Raising a lower bound with T1 and T2 operators, a few at a time: 4 electrons in 4 orbitals of the acetaldehyde enolate with its C2–O bond stretched to 3.10 Å

The acetaldehyde enolate (C₂H₃O⁻, SMILES C=C[O-], with its heavy atoms numbered from the left), with its C2–O bond stretched from 1.26 to 3.10 Å. It lies in the xy plane. Bond lengths in Å: C1–C2 1.35. We keep 4 electrons in 4 localized RHF/6-31G orbitals, and freeze the other 20. Filled in the mean field: 1 = sp(C2), 2 = πz(C1–C2). Empty: 3 = p(O), 4 = πz*(C1–C2).

Let a_p and b_p remove an up and a down electron from orbital p, and E_pq = a_p†a_q + b_p†b_q. Then H = Σ h_pq E_pq + ½ Σ (pq|rs) (E_pq E_rs − δ_qr E_ps) is defined by these rounded integrals, with h_pq = h_qp and (pq|rs) = (qp|rs) = (rs|pq). Any others are set to zero. That can drop small repulsion integrals, apart from their mean field, which we add to h. With that and the rounding, this H is only a model of the active space. Energies are in millihartree.
h11 = −1334, h22 = −1215, h33 = −591, h44 = −1059, h13 = −220, h24 = 154
(11|11) = 551, (11|22) = 333, (11|33) = 292, (11|44) = 422, (22|22) = 444, (22|33) = 169, (22|44) = 445, (33|33) = 695, (33|44) = 193, (44|44) = 507
(12|12) = 18, (13|13) = 78, (14|14) = 43, (23|23) = 2, (24|24) = 128, (34|34) = 4
(11|13) = 99, (11|24) = −106, (22|13) = 63, (22|24) = 31, (33|13) = −123, (33|24) = −31, (44|13) = 89, (44|24) = −35
(12|14) = −27, (12|23) = 5, (12|34) = −8, (13|24) = −29, (14|23) = −7, (14|34) = 13, (23|34) = −2

E₀ is the lowest energy of this finite-basis H for N↑ = 2 up and N↓ = 2 down electrons. Write u_p = a_p†a_p and d_p = b_p†b_p for the occupations. ⟨H⟩ is linear in the moments, the expectation values of normal-ordered products, which make up the reduced density matrices (RDMs). As H is real, we can take the state to be real, so that a product and its adjoint have the same moment. We also average every state over exchanging up and down, so that ⟨d1⟩ = ⟨u1⟩ and so on. Minimizing ⟨H⟩ over all values of the moments that meet a chosen set of necessary conditions is a semidefinite program, and gives a lower bound (the variational 2-RDM method, or bootstrap).

The N-representability conditions that we impose are:
- Sum rules: ⟨(N↑ − 2)X⟩ = ⟨(N↓ − 2)X⟩ = 0, where X is 1, a_p†a_q or b_p†b_q.
- The square O†O has ⟨O†O⟩ ≥ 0 for every real combination O of the operators in a chosen basis, so that their moment matrix ⟨A†B⟩ is positive semidefinite. It has a block for each way of changing N↑ and N↓, up to exchanging them: a†a (with b†b and 1), a†b, aa, ba, a†a†, a†b†, a and a†. Complete blocks give the P (pair), Q (hole pair) and G (particle–hole) conditions.

For a cubic operator O, the three-body terms cancel in the anticommutator {O†, O} = O†O + OO†, which we take as its square. So ⟨{O†, O}⟩ ≥ 0 is one more condition on the same moments (Erdahl). Cubic operators in the basis get blocks of their own, with entries ⟨{A†, B}⟩. The blocks are a†aa (with b†ba) and b†aa, which if complete give the T2 condition, and aaa and baa, which give T1.

This H is small enough to diagonalize, so we do that first. To make a trial state, we take the main kets of the exact lowest state, and optimize and round their amplitudes. This trial state, which we don't normalize, gives an upper bound. In its kets, pq creates the singlet pair a_p†b_q† + a_q†b_p†, and pp creates a_p†b_p†.
ψ = 500|11 22⟩ − 93|11 44⟩ − 80|13 22⟩ − 74|22 33⟩ + 39|13 24⟩ + 25|14 23⟩ − 23|11 24⟩ − 22|22 44⟩ + 21|13 44⟩ + 17|33 44⟩ + 13|24 33⟩
Its energy is U ≈ −2850.829, and its correlation energy, counted from its first ket, is 44. The orbitals hold 1.89, 1.91, 0.11 and 0.09 electrons. By the gap we mean U minus the lower bound, and by a gain or loss a rise or fall of the lower bound. We also use E₀ to judge our progress and decide when to stop.

We start with every linear and quadratic operator in the basis. The bound is then −2855.12.

At each step we look for single operators or small groups that would rule out the current minimizer, and shortlist them, mainly by cheap estimates that use ψ. We try each candidate by solving again, and keep the one that raises the bound most per operator. Those that we show or work through are picked afterwards: the winner, and a sample that favours large gains and violations. Choices are made before rounding, and ties or very near ties are broken arbitrarily. Gains, losses and computed bounds follow from the rounded gaps, so a very small gain or loss shows as zero. Moments, matrix entries, weights and other diagnostics are each rounded from unrounded values, so they can disagree in the last digits, or show as zero when small. Numbers are computed in floating point unless they are called proved. Proved bounds are rounded outwards, and the windows between them come from the printed numbers, as do percentages. By the minimizer we mean the optimal moments, taken near their analytic centre if they aren't unique.

The dual solution is a certificate: it writes ⟨H⟩ as the bound plus nonnegative terms, such as weighted squares. A term's slack is its value in ψ, so the slacks add up to the gap and show where the bound, or ψ, falls short. In a tight certificate, an operator's square can therefore have a large weight only if the operator nearly annihilates ψ. A certificate's split into squares isn't unique, so squares that we quote in different places can come from different splits. If a square averages to −v at the minimizer, forcing it up to zero should raise the bound by about kv²/2, where k is its stiffness. A new operator often gains more than that, since it allows other squares too. One extra solve gives the stiffness of every square: 1/k = gᵀ(∇²Φ)⁻¹g, where g is the gradient of that average with respect to the independent moments, and Φ = −μ Σ log det is the interior-point solver's barrier, summed over the blocks and scalar inequalities, at the central path's point with μ = gap/200.

Step 1. The gap is 4.29. We try 22 candidates, and show 9.
Slack in each block or other part of the certificate, leaving out any that rounds to zero: a†a 2.63, a†b 0.74, aa 0.06, ba 0.44, a†a† 0.07, a†b† 0.35.
Terms with most slack, taking at most one from each block: the square of a2†a4 + b2†b4 − 0.74 u1 + 1.49 + … with weight 144 has 1.1; the square of a4†b4 − 0.57 a1†b1 − 0.37 a2†b4 + 0.27 a3†b3 + … with weight 76 has 0.5.
The off-diagonal moments that lower the minimizer's energy most, relative to ψ, are ⟨d1a2†a4⟩ = −0.026 (−0.034 in ψ; coefficient −424 in ⟨H⟩, counting every term with this moment), ⟨a2†b2†b4a4⟩ = −0.191 (−0.180 in ψ; coefficient 256 in ⟨H⟩) and ⟨a1†b1†b4a4⟩ = −0.069 (−0.039 in ψ; coefficient 86 in ⟨H⟩).
add | lowest eigenvector of the enlarged matrix | eigenvalue −v | eigenvector's square in ψ | k | kv²/2 | gain
b1†a3a1, b3†a3a1, b4†a4a3 | 0.7 b4†a4a3 + 0.6 b1†a3a1 + 0.4 b3†a3a1 | −0.010 | 0.0003 | 23000 | 1.2 | 0.90
b1†a3a1, b4†a4a1, b4†a4a3 | 0.7 b4†a4a3 + 0.6 b1†a3a1 − 0.3 b4†a4a1 | −0.010 | 0.0001 | 26000 | 1.3 | 0.95
b1†a3a1, b4†a4a3 | 0.7 b4†a4a3 + 0.7 b1†a3a1 | −0.0072 | 0.0016 | 27000 | 0.70 | 0.67
b4†a3a2, b4†a4a3 | b4†a4a3 − 0.2 b4†a3a2 | −0.0043 | 0.00040 | 48000 | 0.44 | 0.23
b4†a4a3 | b4†a4a3 | −0.0010 | 0.0038 | 40000 | 0.02 | 0.02
b4a2a1 | b4a2a1 | −0.0010 | 0.0038 | 40000 | 0.02 | 0.02
b4a2a1, b2a4a1 | 0.9 b4a2a1 − 0.3 b2a4a1 | −0.0034 | 0.00087 | 49000 | 0.28 | 0.20
b4a2a1, b4a3a2, b1a4a2 | 0.7 b4a2a1 − 0.6 b1a4a2 − 0.3 b4a3a2 | −0.010 | 0.0001 | 26000 | 1.3 | 0.95
b4a2a1, b1a4a2 | 0.7 b4a2a1 − 0.7 b1a4a2 | −0.0072 | 0.0016 | 27000 | 0.70 | 0.67
We keep b1†a3a1 and b4†a4a3.

Step 2. The gap is 3.62. We try 23 candidates, and show 8.
The minimizer has ⟨u3⟩ = 0.061 (0.054 in ψ). For A = b3a3a1 and B = b4a3a2,
⟨{A†, A}⟩ = 1 − ⟨u1⟩ − 2⟨u3⟩ + ⟨u1u3⟩ + ⟨u1d3⟩ + ⟨u3d3⟩ = 0.0001
⟨{A†, B}⟩ = ⟨a1†b3†b4a2⟩ = 0.0072, ⟨{B†, B}⟩ = 1 − ⟨u2⟩ − ⟨u3⟩ − ⟨u4⟩ + ⟨u2u3⟩ + ⟨u2d4⟩ + ⟨u3d4⟩ = 0.012
So O = A − 0.5B has ⟨{O†, O}⟩ = −0.0041, against 0.0020 in ψ.
Adding b3a3a1 and b4a3a2 would give the enlarged matrix the lowest eigenvalue −0.0034, whose eigenvector's square has stiffness 34000, which suggests a gain of 0.20. They gain 0.25, though neither helps alone.
Other candidates:
add | eigenvector | −v | in ψ | k | kv²/2 | gain
b1†a4a2, b3†a4a2, b4†a4a1 | 0.5 b4†a4a1 − 0.5 b4†a4a3 + 0.5 b3†a4a2 − 0.5 b1†a4a2 + … | −0.0078 | 0.00051 | 18000 | 0.55 | 0.95
b2†a4a1, b3†a4a2, b4†a4a1 | 0.7 b4†a4a1 − 0.5 b4†a4a3 + 0.4 b3†a4a2 + 0.3 b2†a4a1 + … | −0.0083 | 0.00030 | 17000 | 0.59 | 1.01
b2†a3a2 | 0.7 b1†a3a1 − 0.5 b4†a4a3 + 0.5 b2†a3a2 | −0.0024 | 0.00009 | 12000 | 0.03 | 0.04
b3†a4a2 | 0.7 b3†a4a2 + 0.6 b4†a4a3 + 0.3 b1†a3a1 | −0.0019 | 0.0010 | 86000 | 0.16 | 0.22
b4†a4a1 | 0.7 b4†a4a3 + 0.5 b1†a3a1 − 0.5 b4†a4a1 | −0.0042 | 0.00048 | 19000 | 0.17 | 0.28
b3a3a1, b2a3a2, b4a3a2 | 0.7 b3a3a1 − 0.6 b4a3a2 − 0.2 b2a3a2 | −0.0059 | 0.00058 | 26000 | 0.45 | 0.53
b1a4a1, b2a4a2, b1a4a3 | 0.8 b2a4a2 − 0.4 b1a4a1 − 0.4 b1a4a3 | −0.0070 | 0.0010 | 13000 | 0.32 | 0.35
We keep b2†a4a1, b3†a4a2 and b4†a4a1.

Step 3. The gap is 2.611. We try 22 candidates.
Terms with most slack: the square of a2†a4 + b2†b4 − 0.89 u1 + 1.81 + … with weight 112 has 0.8.
Off the diagonal, the energy is lowered most by ⟨a2†b2†b4a4⟩ = −0.189 (−0.180 in ψ; coefficient 256 in ⟨H⟩), ⟨d1a2†a4⟩ = −0.030 (−0.034 in ψ; coefficient −424 in ⟨H⟩), ⟨a1†b1†b4a4⟩ = −0.057 (−0.039 in ψ; coefficient 86 in ⟨H⟩) and ⟨u1a2†a4⟩ = −0.038 (−0.043 in ψ; coefficient −316 in ⟨H⟩).
As a check, we then solve for each operator not yet in block b†aa, with these gains: b1†a2a1 → 0.000; b1†a4a1 → 0.000; b1†a3a2 → 0.000; b1†a4a2 → 0.158; b1†a4a3 → 0.000; b2†a2a1 → 0.158; b2†a3a1 → 0.000; b2†a3a2 → 0.051; b2†a4a2 → 0.000; b2†a4a3 → 0.171; b3†a2a1 → 0.000; b3†a3a1 → 0.295; b3†a4a1 → 0.000; b3†a3a2 → 0.000; b3†a4a3 → 0.000; b4†a2a1 → 0.033; b4†a3a1 → 0.000; b4†a3a2 → 0.223; b4†a4a2 → 0.000.
The best of these is also the best of our candidates. We keep b3†a3a1, which takes two electrons from sp(C2) and p(O) and puts one into p(O).

Step 4. The gap is 2.316. We try 22 candidates, and show 9.
Slack by part: a†a 1.51, a†b 0.15, aa 0.05, ba 0.20, a†a† 0.05, a†b† 0.15, b†aa 0.21.
The minimizer has ⟨u4⟩ = 0.051 (0.047 in ψ). For A = b4a4a2,
⟨{A†, A}⟩ = 1 − ⟨u2⟩ − 2⟨u4⟩ + ⟨u2u4⟩ + ⟨u2d4⟩ + ⟨u4d4⟩ = −0.00041
So O = A has ⟨{O†, O}⟩ = −0.00041, against 0.0017 in ψ.
Adding b4a4a2 would give eigenvalue −0.00041 and stiffness 59000, so we expect 0.005. It gains 0.007.
Other candidates:
add | eigenvector | −v | in ψ | k | kv²/2 | gain
b1†a4a1, b4†a3a1 | b4†a3a1 + 0.3 b1†a4a1 | −0.0030 | 0.00079 | 42000 | 0.19 | 0.201
b1†a4a2 | 0.9 b1†a4a2 + 0.4 b4†a4a3 − 0.2 b4†a4a1 − 0.2 b3†a4a2 + … | −0.0026 | 0.00047 | 26000 | 0.088 | 0.136
b2†a2a1 | 0.8 b2†a2a1 − 0.3 b3†a4a2 + 0.3 b1†a3a1 + 0.2 b4†a4a3 + … | −0.0046 | 0.00028 | 8900 | 0.094 | 0.259
b2†a4a3 | 0.7 b4†a4a3 + 0.6 b3†a4a2 − 0.2 b2†a4a1 + 0.07 b2†a4a3 + … | −0.0026 | 0.00039 | 55000 | 0.19 | 0.278
b4†a3a1 | b4†a3a1 | −0.00041 | 0.0017 | 59000 | 0.005 | 0.007
b4†a3a2 | 0.7 b4†a4a3 − 0.4 b1†a3a1 − 0.4 b4†a3a2 − 0.3 b3†a4a2 + … | −0.0017 | 0.0012 | 31000 | 0.045 | 0.084
b1a2a1, b4a4a2 | b4a4a2 − 0.06 b1a2a1 | −0.0041 | 0.00039 | 43000 | 0.36 | 0.356
b1a3a1, b4a4a3 | b1a3a1 − 0.06 b4a4a3 | −0.0036 | 0.00042 | 46000 | 0.30 | 0.280
We keep b2†a4a3, which takes two electrons from p(O) and πz*(C1–C2) and puts one into πz(C1–C2). To see why b4†a4a3 and b2†a4a3 go together, note that (b4†a4a3)†|11 24⟩ = (b2†a4a3)†|11 22⟩. These kets have amplitudes −23 and 500 in ψ, so they cancel in the adjoint of b4†a4a3 + 0.046 b2†a4a3. Its square averages to 0.0015 in ψ, against 0.0038 for b4†a4a3 alone. The new certificate has b2†a4a3 in the square of b3†a4a2 + 0.77 b4†a4a3 + 0.13 b4†a4a1 + 0.07 b2†a4a3 + …, with weight 115.

Step 5. The gap is 2.038. We try 22 candidates, and show 6.
The minimizer has ⟨a1†b2†b1a4⟩ = 0.0110 (0.0089 in ψ; coefficient −108 in ⟨H⟩) and ⟨a1†b2†b3a4⟩ = 0.032 (0.045 in ψ; coefficient −28 in ⟨H⟩). For A = b2†a4a2, B = b1†a2a1 and C = b3†a2a1,
⟨{A†, A}⟩ = ⟨u2⟩ + ⟨u2u4⟩ − ⟨u2d2⟩ − ⟨u2d4⟩ = 0.0029
⟨{A†, B}⟩ = ⟨a1†b2†b1a4⟩ = 0.0110, ⟨{B†, B}⟩ = ⟨u1⟩ + ⟨u1u2⟩ − ⟨u1d1⟩ − ⟨u1d2⟩ = 0.0279
⟨{A†, C}⟩ = ⟨a1†b2†b3a4⟩ = 0.032, ⟨{B†, C}⟩ = ⟨a1†a3⟩ − ⟨d1a1†a3⟩ − ⟨d2a1†a3⟩ = 0.143, ⟨{C†, C}⟩ = ⟨u3⟩ + ⟨u1u2⟩ − ⟨u1d3⟩ − ⟨u2d3⟩ = 0.88
So O = A − 0.8B + 0.1C has ⟨{O†, O}⟩ = −0.0045, against 0.0014 in ψ.
Adding b1†a2a1, b2†a4a2 and b3†a2a1 would give eigenvalue −0.0028 and stiffness 39000, so we expect 0.15. They gain 0.146, though none of them helps alone.
Other candidates:
add | eigenvector | −v | in ψ | k | kv²/2 | gain
b2†a2a1, b4†a2a1, b4†a3a2 | 0.5 b2†a2a1 − 0.5 b4†a4a1 + 0.4 b4†a3a2 + 0.4 b3†a4a2 + … | −0.0071 | 0.00030 | 14000 | 0.35 | 1.189
b2†a3a2 | 0.7 b2†a3a2 + 0.4 b3†a3a1 − 0.4 b2†a4a1 − 0.3 b4†a4a1 + … | −0.0049 | 0.00005 | 16000 | 0.19 | 0.385
b4†a2a1 | 0.7 b4†a4a3 − 0.6 b4†a4a1 − 0.4 b2†a4a1 + 0.03 b4†a2a1 + … | −0.00022 | 0.00079 | 590000 | 0.014 | 0.031
b4†a3a2 | 0.6 b4†a4a1 − 0.5 b3†a4a2 − 0.4 b4†a3a2 + 0.3 b2†a4a1 + … | −0.0041 | 0.0016 | 30000 | 0.25 | 0.382
b1a2a1, b4a4a2 | b4a4a2 − 0.06 b1a2a1 | −0.0036 | 0.00018 | 48000 | 0.31 | 0.334
We keep b2†a2a1, b4†a2a1 and b4†a3a2.

Step 6. The gap is 0.849. We try 10 candidates, and show 6.
Slack by part: a†a 0.53, a†b 0.07, ba 0.18, a†b† 0.04, b†aa 0.03.
Terms with most slack: the square of a2†a4 + b2†b4 − 0.7 a1†a3 + 1.21 + … with weight 86 has 0.32; the square of b4a4 + 0.56 b3a3 + 0.2 b2a2 + 0.14 b1a1 + … with weight 189 has 0.15.
The minimizer has ⟨u4⟩ = 0.0492 (0.0469 in ψ) and ⟨a1†b1†b2a2⟩ = 0.0086 (0.0072 in ψ; coefficient 36 in ⟨H⟩). For A = b2a4a2, B = b1a4a1 and C = b3a4a1,
⟨{A†, A}⟩ = 1 − 2⟨u2⟩ − ⟨u4⟩ + ⟨u2u4⟩ + ⟨u2d2⟩ + ⟨u2d4⟩ = 0.0015
⟨{A†, B}⟩ = ⟨a1†b1†b2a2⟩ = 0.0086, ⟨{B†, B}⟩ = 1 − 2⟨u1⟩ − ⟨u4⟩ + ⟨u1u4⟩ + ⟨u1d1⟩ + ⟨u1d4⟩ = 0.052
⟨{A†, C}⟩ = ⟨a1†b3†b2a2⟩ = −0.0016, ⟨{B†, C}⟩ = −⟨a1†a3⟩ + ⟨d1a1†a3⟩ + ⟨d4a1†a3⟩ = −0.0364, ⟨{C†, C}⟩ = 1 − ⟨u1⟩ − ⟨u3⟩ − ⟨u4⟩ + ⟨u1u4⟩ + ⟨u1d3⟩ + ⟨u3d4⟩ = 0.036
So O = A − 0.4B − 0.3C has ⟨{O†, O}⟩ = −0.0016, against 0.00056 in ψ.
Adding b1a4a1, b3a4a1 and b2a4a2 would give eigenvalue −0.0013 and stiffness 58000, so we expect 0.049. They gain 0.062, though none of them helps alone.
Other candidates:
add | eigenvector | −v | in ψ | k | kv²/2 | gain
b1†a3a2, b2†a3a1, b3†a3a2 | 0.9 b2†a3a1 + 0.3 b1†a3a2 + 0.3 b3†a3a2 | −0.0013 | 0.00035 | 58000 | 0.049 | 0.062
b1†a4a2 | 0.9 b1†a4a2 − 0.4 b3†a4a2 − 0.1 b4†a4a3 − 0.1 b4†a3a2 + … | −0.0012 | 0.00003 | 37000 | 0.027 | 0.054
b2†a3a2 | 0.6 b2†a3a2 + 0.5 b2†a2a1 − 0.4 b2†a4a1 − 0.3 b1†a3a1 + … | −0.00088 | 0.000079 | 45000 | 0.017 | 0.042
b1a3a1, b3a3a1, b4a4a3 | b1a3a1 − 0.3 b3a3a1 − 0.05 b4a4a3 | −0.0010 | 0.00007 | 43000 | 0.022 | 0.041
b1a4a1, b2a4a2, b1a4a3 | 0.8 b2a4a2 − 0.4 b1a4a3 − 0.4 b1a4a1 | −0.0018 | 0.00045 | 46000 | 0.075 | 0.100
We keep b1†a4a2, which takes two electrons from πz(C1–C2) and πz*(C1–C2) and puts one into sp(C2). Note that b1†a4a2|22 44⟩ = b4†a2a1|11 22⟩. These kets have amplitudes −22 and 500 in ψ, so they cancel in b1†a4a2 + 0.044 b4†a2a1. Its square averages to 0.000048 in ψ, against 0.0017 for b1†a4a2 alone. The new certificate has b1†a4a2 in the square of b1†a4a2 − 0.97 b3†a4a2 + 0.32 b1†a3a1 + 0.29 b3†a3a1 + …, with weight 80, and its cross terms with b1†a4a2 supply −154 of the coefficient −880 of ⟨a1†a3⟩ in ⟨H⟩.

Step 7. The gap is 0.795. We try 8 candidates, and show 4.
The minimizer has ⟨u4a1†a3⟩ = −0.009 (−0.005 in ψ; coefficient 304 in ⟨H⟩) and ⟨u3d4⟩ = 0.0117 (0.0107 in ψ). For A = b3†a4a3, B = b3†a4a1 and C = b1†a4a3,
⟨{A†, A}⟩ = ⟨u3⟩ + ⟨u3u4⟩ − ⟨u3d3⟩ − ⟨u3d4⟩ = 0.02694
⟨{A†, B}⟩ = ⟨u4a1†a3⟩ − ⟨d3a1†a3⟩ = −0.0344, ⟨{B†, B}⟩ = ⟨u3⟩ + ⟨u1u4⟩ − ⟨u1d3⟩ − ⟨u3d4⟩ = 0.0526
⟨{A†, C}⟩ = ⟨a1†a3⟩ − ⟨d3a1†a3⟩ − ⟨d4a1†a3⟩ = −0.1422, ⟨{B†, C}⟩ = −⟨a1†b1†b3a3⟩ = 0.139, ⟨{C†, C}⟩ = ⟨u1⟩ − ⟨u1d3⟩ − ⟨u1d4⟩ + ⟨u3u4⟩ = 0.878
So O = A + 0.4B + 0.1C has ⟨{O†, O}⟩ = −0.00070, against 0.0013 in ψ.
Adding b1†a4a3, b3†a4a1 and b3†a4a3 would give eigenvalue −0.00063 and stiffness 91000, so we expect 0.018. They gain 0.020, though none of them helps alone.
Other candidates:
add | eigenvector | −v | in ψ | k | kv²/2 | gain
b2†a3a2 | 0.7 b2†a3a2 + 0.4 b2†a2a1 − 0.4 b2†a4a1 − 0.2 b4†a4a3 + … | −0.00058 | 0.000037 | 380000 | 0.064 | 0.069
b1a2a1, b3a2a1, b3a3a2 | 0.9 b3a2a1 + 0.4 b3a3a2 + 0.09 b1a2a1 | −0.00063 | 0.0010 | 91000 | 0.018 | 0.020
b1a2a1, b4a4a2 | b4a4a2 − 0.05 b1a2a1 | −0.00011 | 0.000034 | 690000 | 0.004 | 0.006
We keep b2†a3a2, which takes two electrons from πz(C1–C2) and p(O) and puts one into πz(C1–C2). The new certificate has b2†a3a2 in the square of b2†a3a2 − 0.38 b3†a3a1 − 0.38 b2†a4a1 + 0.28 b2†a2a1 + …, with weight 124, and its cross terms with b2†a3a2 supply 70 of the coefficient 252 of ⟨d2a1†a3⟩ in ⟨H⟩.

Step 8. The gap is 0.726. We try 9 candidates, and show 4.
The minimizer has ⟨u2a1†a3⟩ = −0.1193 (−0.1222 in ψ; coefficient 232 in ⟨H⟩). For A = b2†a3a1, B = b1†a2a1 and C = b1†a3a2,
⟨{A†, A}⟩ = ⟨u2⟩ + ⟨u1u3⟩ − ⟨u1d2⟩ − ⟨u2d3⟩ = 0.0020
⟨{A†, B}⟩ = −⟨a1†b3†b2a2⟩ = 0.0019, ⟨{B†, B}⟩ = ⟨u1⟩ + ⟨u1u2⟩ − ⟨u1d1⟩ − ⟨u1d2⟩ = 0.0268
⟨{A†, C}⟩ = −⟨a1†b1†b2a2⟩ = −0.0083, ⟨{B†, C}⟩ = ⟨d1a1†a3⟩ − ⟨u2a1†a3⟩ = −0.0343, ⟨{C†, C}⟩ = ⟨u1⟩ − ⟨u1d2⟩ − ⟨u1d3⟩ + ⟨u2u3⟩ = 0.0528
So O = A + 0.6B + 0.5C has ⟨{O†, O}⟩ = −0.0018, against 0.0010 in ψ.
Adding b1†a2a1, b1†a3a2 and b2†a3a1 would give eigenvalue −0.0012 and stiffness 110000, so we expect 0.079. They gain 0.162, though none of them helps alone.
Other candidates:
add | eigenvector | −v | in ψ | k | kv²/2 | gain
b1†a3a2, b2†a3a1, b3†a3a2 | 0.9 b2†a3a1 + 0.4 b1†a3a2 + 0.3 b3†a3a2 | −0.00067 | 0.00042 | 200000 | 0.045 | 0.100
b1a2a1, b4a4a2 | b4a4a2 − 0.05 b1a2a1 | −0.000067 | 0.000026 | 1100000 | 0.002 | 0.003
b1a4a1, b2a4a2, b1a4a3 | 0.8 b2a4a2 − 0.4 b1a4a3 − 0.4 b1a4a1 | −0.0012 | 0.00055 | 110000 | 0.079 | 0.162
We keep b1†a2a1, b1†a3a2 and b2†a3a1. The new certificate has b1†a3a2 in the square of b2†a3a1 + 0.37 b1†a3a2 + 0.37 b1†a2a1, with weight 196.

Step 9. The gap is 0.564. We try 19 candidates, and show 8.
(a) The minimizer has ⟨u1d4⟩ = 0.0381 (0.0367 in ψ) and ⟨d1a2†a4⟩ = −0.0325 (−0.0339 in ψ; coefficient −424 in ⟨H⟩). For A = b4†a3a1, B = b2†a3a1 and C = b1†a4a3,
⟨{A†, A}⟩ = ⟨u4⟩ + ⟨u1u3⟩ − ⟨u1d4⟩ − ⟨u3d4⟩ = 0.0017
⟨{A†, B}⟩ = ⟨a2†a4⟩ − ⟨d1a2†a4⟩ − ⟨d3a2†a4⟩ = −0.0012, ⟨{B†, B}⟩ = ⟨u2⟩ + ⟨u1u3⟩ − ⟨u1d2⟩ − ⟨u2d3⟩ = 0.0022
⟨{A†, C}⟩ = ⟨a1†b1†b4a4⟩ = −0.041, ⟨{B†, C}⟩ = ⟨a1†b1†b4a2⟩ = −0.002, ⟨{C†, C}⟩ = ⟨u1⟩ − ⟨u1d3⟩ − ⟨u1d4⟩ + ⟨u3u4⟩ = 0.88
So O = A + 0.4B + 0.05C has ⟨{O†, O}⟩ = −0.00089, against 0.00024 in ψ.
Adding b1†a4a3 and b4†a3a1 would give eigenvalue −0.0012 and stiffness 210000, so we expect 0.15. They gain 0.167, and separately they gain 0.005 and 0.050.
(b) The minimizer has ⟨u4⟩ = 0.0485 (0.0469 in ψ). For A = b4a4a2 and B = b1a2a1,
⟨{A†, A}⟩ = 1 − ⟨u2⟩ − 2⟨u4⟩ + ⟨u2u4⟩ + ⟨u2d4⟩ + ⟨u4d4⟩ = 0.00170
⟨{A†, B}⟩ = −⟨a1†b1†b4a4⟩ = 0.0411, ⟨{B†, B}⟩ = 1 − 2⟨u1⟩ − ⟨u2⟩ + ⟨u1u2⟩ + ⟨u1d1⟩ + ⟨u1d2⟩ = 0.88
So O = A − 0.05B has ⟨{O†, O}⟩ = −0.00021, against 0.000040 in ψ.
Adding b1a2a1 and b4a4a2 would give eigenvalue −0.00022 and stiffness 980000, so we expect 0.024. They gain 0.026, though neither helps alone.
(c) The minimizer has ⟨d1a2†a4⟩ = −0.0325 (−0.0339 in ψ; coefficient −424 in ⟨H⟩) and ⟨u1d4⟩ = 0.0381 (0.0367 in ψ). For A = b4†a3a1, B = b2†a3a1 and C = b3†a4a3,
⟨{A†, A}⟩ = ⟨u4⟩ + ⟨u1u3⟩ − ⟨u1d4⟩ − ⟨u3d4⟩ = 0.0017
⟨{A†, B}⟩ = ⟨a2†a4⟩ − ⟨d1a2†a4⟩ − ⟨d3a2†a4⟩ = −0.0012, ⟨{B†, B}⟩ = ⟨u2⟩ + ⟨u1u3⟩ − ⟨u1d2⟩ − ⟨u2d3⟩ = 0.0022
⟨{A†, C}⟩ = ⟨a1†b3†b4a4⟩ = 0.0067, ⟨{B†, C}⟩ = ⟨a1†b3†b2a4⟩ = 0.0012, ⟨{C†, C}⟩ = ⟨u3⟩ + ⟨u3u4⟩ − ⟨u3d3⟩ − ⟨u3d4⟩ = 0.026
So O = A + 0.5B − 0.3C has ⟨{O†, O}⟩ = −0.0010, against 0.00038 in ψ.
Adding b3†a4a3 and b4†a3a1 would give eigenvalue −0.0010 and stiffness 240000, so we expect 0.12. They gain 0.142, and separately they gain 0.003 and 0.050.
Gains from other candidates: b1†a4a1, b3†a4a1 and b4†a3a1 → 0.163; b1†a4a1 and b4†a3a1 → 0.147; b2†a4a2 → 0.003; b3†a2a1 → 0.022; b1a2a1, b3a2a1 and b3a3a2 → 0.004.
We keep b1†a4a3 and b4†a3a1. Note that (b4†a3a1)†|22 44⟩ = (b1†a4a3)†|11 22⟩. These kets have amplitudes −22 and 500 in ψ, so they cancel in the adjoint of b4†a3a1 + 0.044 b1†a4a3. Its square averages to 0.000007 in ψ, against 0.0017 for b4†a3a1 alone. The new certificate has b1†a4a3 in the square of b2†a3a1 + 0.53 b4†a3a1 + 0.32 b1†a3a2 + 0.03 b1†a4a3 + …, with weight 290.

In tables, O combines the new operators, and perhaps some already in the basis, so that its square has a negative average at the minimizer.

Steps 10 to 12, showing only what we keep:
step | gap | add | O | ⟨{O†, O}⟩ | in ψ | gain
10 | 0.397 | b3†a4a1, b3†a4a3 | b3†a4a3 + 0.3 b3†a4a1 + 0.12 b1†a4a3 + 0.1 b1†a3a2 | −0.00067 | 0.00023 | 0.045
11 | 0.352 | b3†a3a2 | b2†a3a1 + b4†a3a1 − 0.4 b3†a4a3 + 0.3 b1†a3a2 + 0.3 b3†a3a2 − 0.2 b3†a4a1 | −0.00012 | 0.000046 | 0.009
12 | 0.343 | b3†a2a1 | b1†a2a1 + 0.8 b3†a3a2 + 0.7 b2†a3a1 + 0.66 b1†a3a2 − 0.4 b3†a4a1 − 0.21 b3†a2a1 | −0.00038 | 0.00027 | 0.008

At step 11 we also tried adding many operators at once and pruning them, but got no better small group. With 21 operators added, the bound is −2851.164 and the gap is 0.335. We stop here, after trying two more steps and undoing them, because they gain little per operator. The first one's best candidate, b2†a4a2, would gain only 0.005. Adding many operators at once and pruning them gives no better small group.

To judge what completing one block would gain, we can add up kv²/2 over the negative eigenvectors that it would have at the last minimizer:
block | lowest eigenvalue | Σ kv²/2 | gain
a†aa | −0.0017 | 0.25 | 0.297
b†aa | −0.00027 | 0.006 | 0.009
aaa | 0 | 0 | 0.000
baa | −0.00027 | 0.006 | 0.009
Completing every cubic block would leave a gap of 0.038.

To see which of the first 11 choices still matter, we take each out of the final basis in turn:
operators | gain when added | loss if removed now
b1†a3a1, b4†a4a3 | 0.67 | 0.596
b2†a4a1, b3†a4a2, b4†a4a1 | 1.01 | 0.401
b3†a3a1 | 0.295 | 0.026
b2†a4a3 | 0.278 | 0.040
b2†a2a1, b4†a2a1, b4†a3a2 | 1.189 | 0.116
b1†a4a2 | 0.054 | 0.028
b2†a3a2 | 0.069 | 0.046
b1†a2a1, b1†a3a2, b2†a3a1 | 0.162 | 0.198
b1†a4a3, b4†a3a1 | 0.167 | 0.169
b3†a4a1, b3†a4a3 | 0.045 | 0.036
b3†a3a2 | 0.009 | 0.015

The sum-of-squares certificate for the conditions that we chose, rounded to rational numbers and verified in exact arithmetic, proves E₀ ≥ −2851.165. These are some of its main squares:
weight | operator | slack
201 | b1†a3a1 + 0.31 b3†a3a1 − 0.24 b3†a4a2 + 0.21 b2†a4a1 + … | 0.002
184 | b2†a3a1 + 0.85 b4†a3a1 + 0.44 b3†a3a2 + 0.39 b1†a3a2 + … | 0.002
179 | b2†a3a2 − 0.54 b1†a4a2 − 0.37 b2†a4a1 − 0.31 b4†a3a2 + … | 0.003
126 | b2†a2a1 − 0.3 b3†a4a2 − 0.23 b2†a4a1 + 0.21 b1†a4a2 + … | 0.001
78 | b4†a4a3 − 0.27 b4†a4a1 − 0.2 b3†a3a1 − 0.17 b1†a4a2 + … | 0.001
33 | b3†a4a3 + 0.68 b1†a2a1 − 0.42 b4†a3a1 + 0.3 b1†a3a2 + … | 0.002
Since b4†a3a1 takes an electron from the nearly empty p(O), and its adjoint takes an electron from the nearly empty πz*(C1–C2), both nearly annihilate ψ, and its square averages to only 0.0017 there.

With the trial state, we have proved −2851.165 ≤ E₀ ≤ −2850.829, a window of 0.336, or 0.76% of ψ's correlation energy. Our earlier diagonalization gave E₀ ≈ −2850.832, so the lower bound is off by 0.333 and the upper by 0.003.